Contact wells on a network of wires

(a) A network has the vertices A, B, C, D, wires of lengths AB = 2, AC = 2 and AD = 1, and no leads. A continuous ψ on it has the energy ∫ψ′² − Σgᵢψ(i)², with g = (2, 3/2, 1/2, 1) at the vertices. Enclose the lowest energy E₀.
(b) As in (a), with g = (2, 3/2, 2, 1).

Bounds are rounded outwards (lower ones down, upper ones up). Gaps and percentages come from the rounded numbers as printed.

(a) At fixed values v on the wells, the least ∫(ψ′² + κ²ψ²) is κv·Mv. A stretch of length L adds coth κL to M's diagonal at both ends and −1/sinh κL between them. So E₀ ≥ −κ² exactly when κM − diag g ≥ 0, and as no off-diagonal entry is positive it is enough that κ(Mv)ᵢ ≥ gᵢvᵢ for one positive v. Rational e^κ makes M rational.

κ = ln 5 gives (coth, 1/sinh) = (13/12, 5/12) for L = 1 and (313/312, 25/312) for L = 2. With v = (1, 2, 1, 1),
  (253/104) ln 5 ≥ 2, as (Mv)₁ = 241/78 − 25/156 − 25/312 − 5/12 = 253/104
  (601/312) ln 5 ≥ 3, as (Mv)₂ = −25/312 + 313/156 = 601/312
  (12/13) ln 5 ≥ 1/2, as (Mv)₃ = −25/312 + 313/312 = 12/13
  (2/3) ln 5 ≥ 1, as (Mv)₄ = −5/12 + 13/12 = 2/3
so E₀ ≥ −ln²5 > −2.5903.

κ = ln(9/2) gives (coth, 1/sinh) = (85/77, 36/77) for L = 1 and (6577/6545, 648/6545) for L = 2. Then v = (1, 13, 0, 1) has Mv = (1779/1309, 84853/6545, −648/6545, 7/11), and κv·Mv = (1779/1309 + 1103089/6545 + 7/11) ln(9/2) < 2 + 507/2 + 1 = Σgv². So E₀ ≤ −ln²(9/2) < −2.2622.

So −2.5903 ≤ E₀ ≤ −2.2622, a gap of 15% of |E₀|. Numerically (uncertified) E₀ ≈ −2.26273. On the same scale the lower bound misses it by 14%, and the upper by 0.023%.

(b) κ = ln 8 gives (coth, 1/sinh) = (65/63, 16/63) for L = 1 and (4097/4095, 128/4095) for L = 2. With v = (1, 1, 1, 1),
  (1589/585) ln 8 ≥ 2, as (Mv)₁ = 12419/4095 − 128/4095 − 128/4095 − 16/63 = 1589/585
  (63/65) ln 8 ≥ 3/2, as (Mv)₂ = −128/4095 + 4097/4095 = 63/65
  (63/65) ln 8 ≥ 2, as (Mv)₃ = −128/4095 + 4097/4095 = 63/65
  (7/9) ln 8 ≥ 1, as (Mv)₄ = −16/63 + 65/63 = 7/9
so E₀ ≥ −ln²8 > −4.33.

κ = ln 7 gives (coth, 1/sinh) = (25/24, 7/24) for L = 1 and (1201/1200, 49/1200) for L = 2. Then v = (0, 0, 1, 0) has Mv = (−49/1200, 0, 1201/1200, 0), and κv·Mv = (1201/1200) ln 7 < 2 = Σgv². So E₀ ≤ −ln²7 < −3.78.

So −4.33 ≤ E₀ ≤ −3.78, a gap of 14% of |E₀|. Numerically (uncertified) E₀ ≈ −4.000. On the same scale the lower bound misses it by 8.3%, and the upper by 5.5%.